The dipole moment μ_y of chlorodifluoromethane from energy bounds alone

Chlorodifluoromethane, CHClF₂, has the SMILES FC(F)Cl, whose order numbers its heavy atoms. The conformer taken has these (x, y, z) in Å and their images under x → −x: F1 (−1.09, −0.44, 0.67), C2 (0, 0.08, 0.09), Cl4 (0, −0.37, −1.61), H on C2 (0, 1.17, 0.18). Ĥ is the Coulomb Hamiltonian of 8 electrons (34 more are frozen) in 5 orbitals: 12a′² 13a′² 7a″² 14a′² of Hartree–Fock (RHF) in cc-pVDZ, and the span of their most occupied MP2 natural virtual. Its rounded integrals define a finite-basis problem, not the continuum one. Energies are in mEh, with totals counted from E(RHF) = −696.832 Eh. The Fock levels are 12a′ −647, 13a′ −549 (42% on Cl4), 7a″ −484 (95% on Cl4), 14a′ −481 (94% on Cl4) and 15a′ 359. Percentages are uncertified weights of orbitals on atoms and, below, of vectors in excitations i → a of the RHF determinant (only the largest are listed).

ψ is the lowest of 11 ¹A′ states (in Cs), and A is the dipole moment μ_y, Σqy over all charges q, about the centre of nuclear charge (in D). Operators are projected on these states. Enclose ⟨A⟩ in ψ from the concavity of the lowest energy of Ĥ + λA, using a sharp floor under the second level and these trial states, found anew at each λ in fixed orbitals: Ritz vectors in the Hartree–Fock determinant's Krylov spaces. Bounds are rounded outwards. Widths are taken from the printed bounds; other table entries, intermediate steps and diagnostics use unrounded values.

As exceptions, the worked example's bounds on ⟨A⟩, its δ, each λ* and ratios quoted in the text come from the printed numbers. The Ritz bound U is rounded up, and Temple's L down.

Shell by shell, RHF gives 3.6080 (frozen electrons) − 2×0.5768 (12a′) − 2×0.7313 (13a′) + 2×0.2952 (7a″) + 2×0.0883 (14a′) ≈ 1.759. A's spectrum lies between A₋ = −0.34 and A₊ = 5.32. With ψ as a trial state, the lowest ¹A′ level of Ĥ + λ(A − 1.8) obeys E₀(λ) ≤ E₀(0) + λ(⟨A⟩ − 1.8). So ⟨A⟩ is enclosed by a Ritz bound U ≥ E₀(0) and Temple's L = E − σ²/(β − E) ≤ E₀(±λ), where E and σ are a trial state's mean energy and spread. β is the second level (at λ = 0, 99% 14a′ → 15a′) rounded down, and is proved by an untimed Cholesky factorization after lifting the lowest state. λ is in mEh per D.

Krylov 2 (2 functions) has U = −8.520. At λ = 5, L = −8.7669 − 8.9781²/(464 + 8.7669) ≈ −8.938, so ⟨A⟩ ≥ 1.8 + (−8.938 + 8.520)/5 ≈ 1.71. At λ = −5, L = −8.3943 − 10.495²/(466 + 8.3943) ≈ −8.627, so ⟨A⟩ ≤ 1.8 + (−8.520 + 8.627)/5 ≈ 1.83.
λ | E | σ | β | L | ⟨A⟩
−20 | −8.756 | 19.5 | 468 | −9.550 | ≤ 1.86
−10 | −8.390 | 13.0 | 467 | −8.747 | ≤ 1.83
−5 | −8.394 | 10.5 | 466 | −8.627 | ≤ 1.83
−2 | −8.455 | 9.43 | 465 | −8.643 | ≤ 1.87
−1 | −8.485 | 9.17 | 465 | −8.664 | ≤ 1.95
0 | −8.520 | 8.98 | 465 | −8.691 | –
1 | −8.560 | 8.85 | 465 | −8.726 | ≥ 1.59
2 | −8.604 | 8.78 | 465 | −8.768 | ≥ 1.67
5 | −8.767 | 8.98 | 464 | −8.938 | ≥ 1.71
10 | −9.134 | 10.5 | 463 | −9.368 | ≥ 1.71
20 | −10.236 | 16.1 | 460 | −10.787 | ≥ 1.68

Summed over excited states, the uncertified curvature −E₀″(0) is χ = 2×1.07²/474 (99% 14a′ → 15a′) + 2×0.795²/666 (91% 13a′ → 15a′) + 2×0.346²/743 (91% 12a′ → 15a′) + … ≈ 0.00706. If the uncertainty δ = U − L(0) = 0.171 and χ stayed constant, ±λ would give a width of 2δ/λ + χλ, which is least, 0.098, at λ* = √(0.342/0.00706) ≈ 7.0. Of the actual 0.12, rounding aside, about 39% comes from the errors of L, 34% from curvature and the rest from the error of U. Upper bounds E cannot replace L: doing so at λ = ±1 would claim [1.7603, 1.7651], and miss the true 1.7668.

For each trial space, trying round λ in a range set by λ*, the excitation gap and A's spread, and with the width in units of 0.00793, the distance from RHF's 1.75888 to the uncertified true 1.76681:
trial | dimension | ms each | δ | λ* | best λ tried | lower | upper | width
RHF | 1 | <0.1 | 23 | 81 | ±50 | 1.0 | 2.5 | 190
Krylov 2 | 2 | 0.1 | 0.17 | 7.0 | ±5 | 1.71 | 1.83 | 15
Krylov 4 | 4 | 0.3 | 0.0012 | 0.58 | ±0.5 | 1.7627 | 1.7712 | 1.1

From Krylov 2 to Krylov 4, δ shrinks 140-fold and the width 14-fold. The RHF value, 1.75888, is first excluded by Krylov 4, and that proves that correlation in this space raises ⟨A⟩ by 0.0038 to 0.0124 D. ⟨A⟩ is positive, as RHF is the first to prove. Of the uncertified shift, 0.00793, changes of occupation (chiefly 12a′ −0.002, 13a′ −0.009, 14a′ −0.002 and 15a′ +0.014) supply 0.00618. The other 0.00175 is off-diagonal, A_pq times the density matrix, with its largest terms from 13a′–15a′ (2×0.713×0.00597 ≈ 0.0085) and 12a′–13a′ (2×0.901×(−0.00373) ≈ −0.0067).

Varying C2–Cl4 (moving its two sides rigidly), with new orbitals but λ kept near its best value above, Krylov 4 gives:
C2–Cl4 | RHF value | β − U | δ | λ | lower | upper
1.76 Å | 1.7589 | 474 | 0.0012 | ±0.5 | 1.7627 | 1.7712
2.10 Å | 2.0661 | 284 | 0.0057 | ±1 | 2.016 | 2.035
2.40 Å | 2.3845 | 167 | 0.048 | ±2 | 2.173 | 2.240
2.80 Å | 2.8189 | 76 | 0.40 | ±2 | 2.08 | 2.51

So ⟨A⟩ rises at each step up to 2.40 Å.